Quantum Max Cut on a graph with 6 vertices and 8 edges, with weights

On 6 qubits, hᵢⱼ = (1 − SWAPᵢⱼ)/2 projects on a singlet. Bound the top eigenvalue λ of Σ w hᵢⱼ over the 8 edges:
w = 3 on 1–2, 3–4, 3–6, 4–5, 5–6
w = 2 on 3–5
w = 1 on 1–5, 2–3

Bounds are rounded outwards (lower ones down, upper ones up). Percentages come from the printed bounds, and the share of λ that the matching achieves is rounded down.

Any state's score bounds λ from below. A maximum cut, {1,4,6} | {2,3,5}, misses 2–3, 3–5, and scores 16/2 as a product state. Singlets on the matching 1–2, 3–6, 4–5 leave 1/4 on the other edges, and score 9 + 10/4 = 11.5.

From above, a star of d edges has Σh ≤ (d+1)/2, so the positive parts of 2⟨h⟩ − 1 form a fractional matching. Its dual, yᵢ + yⱼ ≥ w with y = 3 on {1,3,5} (0 elsewhere), gives λ ≤ (19 + 9)/2 = 14.

Squares of Hermitian operators are nonnegative, and expand by h² = h and {hᵢⱼ, hᵢₖ} = (hᵢⱼ + hᵢₖ − hⱼₖ)/2. Images are under the 4 symmetries generated by (4 6) and (1 2)(3 5).
  (3 − 2(h₁₂ + h₁₅))² = 9 − 6(h₁₂ + h₁₅) − 2h₂₅, weight 1, 2 images
  (7 − 6h₁₂ − 3h₁₅)² = 49 − 39h₁₂ − 24h₁₅ − 9h₂₅, weight 1, 2 images
  (3 − 2(h₃₄ + h₄₅))² = 9 − 6(h₃₄ + h₄₅) − 2h₃₅, weight 15, 2 images
The weighted sum is ≥ 0, with constant 2×9 + 2×49 + 2×15×9 = 386. Dropping non-edges, each coefficient of −h should reach 30w:
  1–2: 2×6 + 2×39 = 90
  1–5, 2–3: 6 + 24 = 30
  3–4, 3–6, 4–5, 5–6: 15×6 = 90
  3–5: 2×15×2 = 60
So λ ≤ 386/30 < 12.8667.

Diagonalization certifies 12.53553 ≤ λ ≤ 12.53554. Measured from the lower end, the stars are 12% off and these squares 2.6%. At level k of a hierarchy, a semidefinite program finds the best sum of squares of degree-k polynomials in Paulis or swaps:
  Pauli level 1 (7 moments): λ ≤ 14.9287, 19% off
  swap level 1 (24 moments): λ ≤ 12.53554, <0.001% off
  Pauli level 2 (24 moments): λ ≤ 12.53554, <0.001% off
  swap level 2 (31 moments): λ ≤ 12.53554, <0.001% off

Total spin 3 scores 0. For each lower total spin S, the top eigenvalue, and its bound from swap level 1 with ⟨hS²⟩ = S(S+1)⟨h⟩ imposed:
  S = 2, irrep [5,1], dimension 6 − 1 = 5: x/2 ≈ 6.284, where x² − 14x + 18 = 0; bound 6.284
  S = 1, irrep [4,2], dimension 15 − 6 = 9: x/2 ≈ 9.749, where x⁴ − 52x³ + 928x² − 6264x + 10260 = 0; bound 10.228
  S = 0, irrep [3,3], dimension 20 − 15 = 5: x/2 ≈ 12.536, where x² − 36x + 274 = 0; bound 12.536
Only S = 0 has a bound reaching λ.

By the printed squares alone, the matching achieves 11.5/12.8667 ≥ 89.3% of λ.